A one-dimensional cluster A₄B₂ with contact forces

The real line holds four bosons A of mass 2 and two bosons B of mass 1. H = Σpᵢ²/2mᵢ + Σgᵢⱼδ(xᵢ − xⱼ) over 15 pairs (ħ = 1), where g(AA) = −2, g(AB) = −3 and g(BB) = 1. Is A₄B₂ stable, and where is the bottom E of its spectrum?

Decimal bounds, including those on the margin of stability, are rounded outwards (lower ones down, upper ones up). Percentages come from the printed bounds.

A pair of reduced mass μ has the cusp exp(−κ|x|), with κ = −μg: κ(AA) = 2 × 1 = 2, κ(AB) = 3 × 2/3 = 2 and κ(BB) = −1 × 1/2 = −1/2. So A₂ is bound at −½ × 2 × 2 = −2 and AB is bound at −½ × 2 × 3 = −3.

Hall–Post: the internal kinetic energy is the sum of the pairs' relative ones with weights (mᵢ + mⱼ)/10, and each weight divides that pair's energy. Dropping the BB repulsion leaves E ≥ −6 × 2/(2/5) − 8 × 3/(3/10) = −110.

Barta: E is at least the least Hψ/ψ of any positive ψ. The product ψ of the 15 cusps cancels every δ, and decays in each gap at the rate a = Σκ of the pairs spanning it. With vᵢ = −∂ᵢ ln ψ/mᵢ, the nine orderings up to reflection have
ordering | a | v | Hψ/ψ = −Σ½mv² | probability, rounded to sum to 1
AAAABB | 10, 16, 18, 16, 15/2 | −5, −3, −1, 1, 17/2, 15/2 | −401/4 | 0.1081
AAABAB | 10, 16, 18, 27/2, 15/2 | −5, −3, −1, 9/2, 3, 15/2 | −329/4 | 0.1282
AAABBA | 10, 16, 18, 27/2, 10 | −5, −3, −1, 9/2, 7/2, 5 | −305/4 | 0.0961
AABAAB | 10, 16, 31/2, 27/2, 15/2 | −5, −3, 1/2, 1, 3, 15/2 | −289/4 | 0.1488
AABABA | 10, 16, 31/2, 27/2, 10 | −5, −3, 1/2, 1, 7/2, 5 | −265/4 | 0.1116
AABBAA | 10, 16, 31/2, 16, 10 | −5, −3, 1/2, −1/2, 3, 5 | −273/4 | 0.0471
ABAAAB | 10, 27/2, 31/2, 27/2, 15/2 | −5, −7/2, −1, 1, 3, 15/2 | −281/4 | 0.1764
ABAABA | 10, 27/2, 31/2, 27/2, 10 | −5, −7/2, −1, 1, 7/2, 5 | −257/4 | 0.0661
BAAAAB | 15/2, 27/2, 31/2, 27/2, 15/2 | −15/2, −3, −1, 1, 3, 15/2 | −305/4 | 0.1176
The least value, in AAAABB, proves E ≥ −401/4 = −100.2500. The probabilities go as 1/Πa, halved for AABBAA, ABAABA and BAAAAB with no separate mirror image, and averaging with their unrounded values gives E ≤ −75.6738.

The v need not be a gradient. Squaring ∂ᵢ + mᵢvᵢ proves E ≥ −max Σ½mv² whenever the separation speeds of two neighbours, before and after their exchange, add up to at least −2g: 4 for AA, 6 for AB and −2 for BB. The optimum rounds to this, with v reversed and negated in mirror images.
ordering | v | Σ½mv²
AAAABB | −4.68, −2.68, −0.68, 1.32, 7.2, 6.2 | 76.4296
AAABAB | −4.91, −2.91, −0.91, 3.41, 3.53, 7.01 | 76.2493
AAABBA | −4.97, −2.97, −0.97, 3.94, 2.94, 5.46 | 76.3579
AABAAB | −5.15, −3.15, −0.28, 1.4, 3.4, 7.26 | 76.358
AABABA | −5.25, −3.25, 0.08, 1.17, 3.42, 5.56 | 76.2589
AABBAA | −5.25, −3.25, 0.5, −0.5, 3.25, 5.25 | 76.5
ABAAAB | −5.4, −3.91, −0.78, 1.22, 3.22, 7.37 | 76.4277
ABAABA | −5.52, −3.67, −1, 1, 3.67, 5.52 | 76.4097
BAAAAB | −7.51, −3, −1, 1, 3, 7.51 | 76.4001
In ABAAAB, for instance, AB has 1.49 + 4.51 = 6 with BAAAAB, BA has 3.13 + 2.87 = 6 with AABAAB, AA has 2 × 2 = 4 and AB has 4.15 + 1.85 = 6 with ABAABA. Hence E ≥ −76.5.

For an upper bound, let the rate in a gap depend freely on the two groups that it separates: a = 10.3 for A–A₃B₂, 7.2 for B–A₄B, 16.2 for A₂–A₂B₂, 13.8 for AB–A₃B, 14.6 for B₂–A₄, 17.6 for A₃–AB₂ and 16 for A₂B–A₂B.
ordering | probability, rounded to sum to 1 | v | Σ½mv² | contacts Σga
AAAABB | 0.1259 | −5.15, −2.95, −0.7, 1.5, 7.4, 7.2 | 91.27 | −20.6 − 32.4 − 35.2 − 43.8 + 7.2 = −124.8
AAABAB | 0.1332 | −5.15, −2.95, −0.7, 3.8, 3.3, 7.2 | 79.75 | −20.6 − 32.4 − 52.8 − 41.4 − 21.6 = −168.8
AAABBA | 0.0931 | −5.15, −2.95, −0.7, 3.8, 3.5, 5.15 | 75.58 | −20.6 − 32.4 − 52.8 + 13.8 − 30.9 = −122.9
AABAAB | 0.1466 | −5.15, −2.95, 0.2, 1.1, 3.3, 7.2 | 73.27 | −20.6 − 48.6 − 48 − 27.6 − 21.6 = −166.4
AABABA | 0.1024 | −5.15, −2.95, 0.2, 1.1, 3.5, 5.15 | 69.10 | −20.6 − 48.6 − 48 − 41.4 − 30.9 = −189.5
AABBAA | 0.0436 | −5.15, −2.95, 0.2, −0.2, 2.95, 5.15 | 70.49 | −20.6 − 48.6 + 16 − 48.6 − 20.6 = −122.4
ABAAAB | 0.1720 | −5.15, −3.5, −1.1, 1.1, 3.3, 7.2 | 71.88 | −30.9 − 41.4 − 32 − 27.6 − 21.6 = −153.5
ABAABA | 0.0601 | −5.15, −3.5, −1.1, 1.1, 3.5, 5.15 | 67.72 | −30.9 − 41.4 − 32 − 41.4 − 30.9 = −176.6
BAAAAB | 0.1231 | −7.2, −3.3, −1.1, 1.1, 3.3, 7.2 | 76.04 | −21.6 − 27.6 − 32 − 27.6 − 21.6 = −130.4
The unrounded entries give E ≤ −76.0105, and sums of 3, 8 and 24 such functions, which lack in–out correlation between identical particles, give −76.0465, −76.0925 and −76.1181 (1.1 s).

Against E ≤ −76.1181, relative gaps are 45% for Hall–Post, 32% for Barta and 0.33% for the unrounded v, whose bound is −76.3690 (30 ms). Dropping the BB repulsion lowers that to −79.362. Uncertified, the optimum's multipliers (and the trial state) give probability 0.165 (0.170) to ABAAAB, 0.146 (0.147) to AABAAB and 0.141 (0.136) to AAABAB, the trial state's three likeliest orderings, while ⟨δ⟩ is 4.70 (4.74) for AA, 4.13 (4.09) for AB and 2.85 (2.89) for BB.

The same bound on the fragments gives thresholds of at least −48.4445 for B + A₄B, at least −41.7577 for A + A₃B₂, at least −28.2463 for AB + A₃B, at least −21.5242 for A₂B + A₂B, at least −20.6973 for A₂ + A₂B₂, −20 for B₂ + A₄ and at least −13.3373 for A₃ + AB₂. So A₄B₂ is stable, by at least 27.6736, or about 36% of |E|.